The spinless Salpeter equation for a particle of mass 1 in the exponential well

In the continuum in three dimensions (ħ = c = 1), H = √(p² + 1) + V(r), with V = −3e^(−0.2r). Bound the lowest level E for ℓ = 0, 1 and 2. Gaps are relative to the binding energy below 1.

Bounds are rounded outwards (lower ones down, upper ones up). Gaps and other percentages come from the printed numbers.

Two local substitutes for the root give lower bounds. One is Herbst's inequality, which in the sector ℓ is |p| ≥ C/r with C = 2Γ(ℓ/2 + 1)²/Γ(ℓ/2 + ½)². It's applied after √(p² + 1) ≥ s|p| + √(1 − s²) for any s in [0, 1]. The other uses that the square root is operator monotone: for any φ(r), 1 + p² ≥ M = 1 + φ′ + (2ℓ + 2)φ/r − φ², so H ≥ V + √M if M ≥ 0. From above, the root lies below each tangent (1 + p² + μ²)/(2μ), which gives a Schrödinger operator, and Ritz's method can take it exactly in momentum space. All bounds are proved in interval arithmetic. Brackets show the gap to the best bound on the other side.

For ℓ = 0, where the binding energy is about 1.91 (uncertified):
- With C = 2/π and s = 0.6, V + 0.6C/r ≥ −2.082, with its minimum at r ≈ 0.87, and the mass adds about 0.800, so E ≥ −1.29 (20%).
- φ = 1.1r e^(−0.5r) gives M = 1 + 3.3e^(−0.5r) − 0.55r e^(−0.5r) − 1.21r²e^(−r) and E ≥ −0.975 (3.2%), tightest at r ≈ 1.4.
- φ = 0.9r e^(−0.5r) + 0.9r/√(25 + r²) gives M = 1 + 2.7/√(25 + r²) + 2.7e^(−0.5r) − 0.45r e^(−0.5r) − 0.81r²/(25 + r²) − 1.62r²e^(−0.5r)/√(25 + r²) − 0.9r²/(25 + r²)^(3/2) − 0.81r²e^(−r) and E ≥ −0.941 (1.4%), tightest at r ≈ 0 and 1.9.
- The best φ solves a Klein–Gordon problem: a validated node count shows 1 + p² ≥ max(−0.9209 − V, 0)², so E ≥ −0.9209 (0.39%).
- The nonrelativistic tangent μ = 1 adds 1 to the level of p²/2 + V, at most −1.83266, so E ≤ −0.8326 (4.6%).
- The tangent μ = 1.36 adds about 1.04765 to the level of p²/2.72 + V, at most −1.93311, so E ≤ −0.8854 (1.9%).
- The radial function e^(−r) has ⟨V⟩ = −3000/1331 ≈ −2.25394 and ⟨p²⟩ = 1, so Jensen's inequality would put its kinetic term below 1.41422. Its momentum density, ∝ p²/(p² + 1)⁴, gives about 1.35812, so E ≤ −0.8958 (1.3%).
- Polynomials of 4, 6 and 8 terms times e^(−2r) give E ≤ −0.913442, −0.913469 and −0.913469 (1.2 s).
So −0.9209 ≤ E ≤ −0.913469, a gap of 0.39%. The last Ritz step gained under 0.1% of that.

For ℓ = 1, where the binding energy is about 1.51 (uncertified):
- With C = π/2 and s = 0.71, V + 0.71C/r ≥ −1.482, with its minimum at r ≈ 1.6, and the mass adds about 0.704, so E ≥ −0.78 (18%).
- φ = r/√(0.25 + r²) gives M = 1 + 5/√(0.25 + r²) − r²/(0.25 + r²) − r²/(0.25 + r²)^(3/2) and E ≥ −0.593 (5.4%), tightest at r ≈ 1.8.
- φ = 0.33r/√(0.25 + r²) + 0.531r e^(−0.2r) gives M = 1 + 2.655e^(−0.2r) − 0.1062r e^(−0.2r) + 1.65/√(0.25 + r²) − 0.281961r²e^(−0.4r) − 0.35046r²e^(−0.2r)/√(0.25 + r²) − 0.1089r²/(0.25 + r²) − 0.33r²/(0.25 + r²)^(3/2) and E ≥ −0.523 (0.75%), tightest at r ≈ 1.6.
- The best φ gives E ≥ −0.5166 (0.32%).
- The nonrelativistic tangent μ = 1 adds 1 to the level of p²/2 + V, at most −1.39725, so E ≤ −0.3972 (7.9%).
- The tangent μ = 1.48 adds about 1.07784 to the level of p²/2.96 + V, at most −1.56215, so E ≤ −0.4843 (2.1%).
- The radial function r e^(−1.2r) has ⟨V⟩ = −746496/371293 ≈ −2.01053 and ⟨p²⟩ = 1.44, so Jensen's inequality would put its kinetic term below 1.56205. Its momentum density, ∝ p⁴/(p² + 1.44)⁶, gives about 1.51040, so E ≤ −0.5001 (1.1%).
- Polynomials of 4, 6 and 8 terms times r e^(−2r) give E ≤ −0.511664, −0.511705 and −0.511705 (1.5 s).
So −0.5166 ≤ E ≤ −0.511705, a gap of 0.32%. The last Ritz step gained under 0.1% of that.

For ℓ = 2, where the binding energy is about 1.20 (uncertified):
- With C = 8/π and s = 0.76, V + 0.76C/r ≥ −1.053, with its minimum at r ≈ 2.2, and the mass adds about 0.650, so E ≥ −0.41 (18%).
- φ = 1 gives M = 6/r and E ≥ −0.281 (6.9%), tightest at r ≈ 2.1.
- φ = 0.23 + 0.5965r e^(−0.2r) gives M = 1.38/r + 0.9471 + 4.1755e^(−0.2r) − 0.39369r e^(−0.2r) − 0.35581225r²e^(−0.4r) and E ≥ −0.2033 (0.46%), tightest at r ≈ 1.8 and 3.7.
- The best φ gives E ≥ −0.2011 (0.28%).
- The nonrelativistic tangent μ = 1 adds 1 to the level of p²/2 + V, at most −1.05935, so E ≤ −0.0593 (12%).
- The tangent μ = 1.57 adds about 1.10347 to the level of p²/3.14 + V, at most −1.27555, so E ≤ −0.1720 (2.4%).
- The radial function r² e^(−1.3r) has ⟨V⟩ ≈ −1.78578 and ⟨p²⟩ = 1.69, so Jensen's inequality would put its kinetic term below 1.64013. Its momentum density, ∝ p⁶/(p² + 1.69)⁸, gives about 1.59583, so E ≤ −0.1899 (0.93%).
- Polynomials of 4, 6 and 8 terms times r² e^(−2r) give E ≤ −0.197661, −0.197725 and −0.197725 (1.6 s).
So −0.2011 ≤ E ≤ −0.197725, a gap of 0.28%. The last Ritz step gained under 0.1% of that.

The step from ℓ = 0 to ℓ = 1 is therefore between 0.396 and 0.410.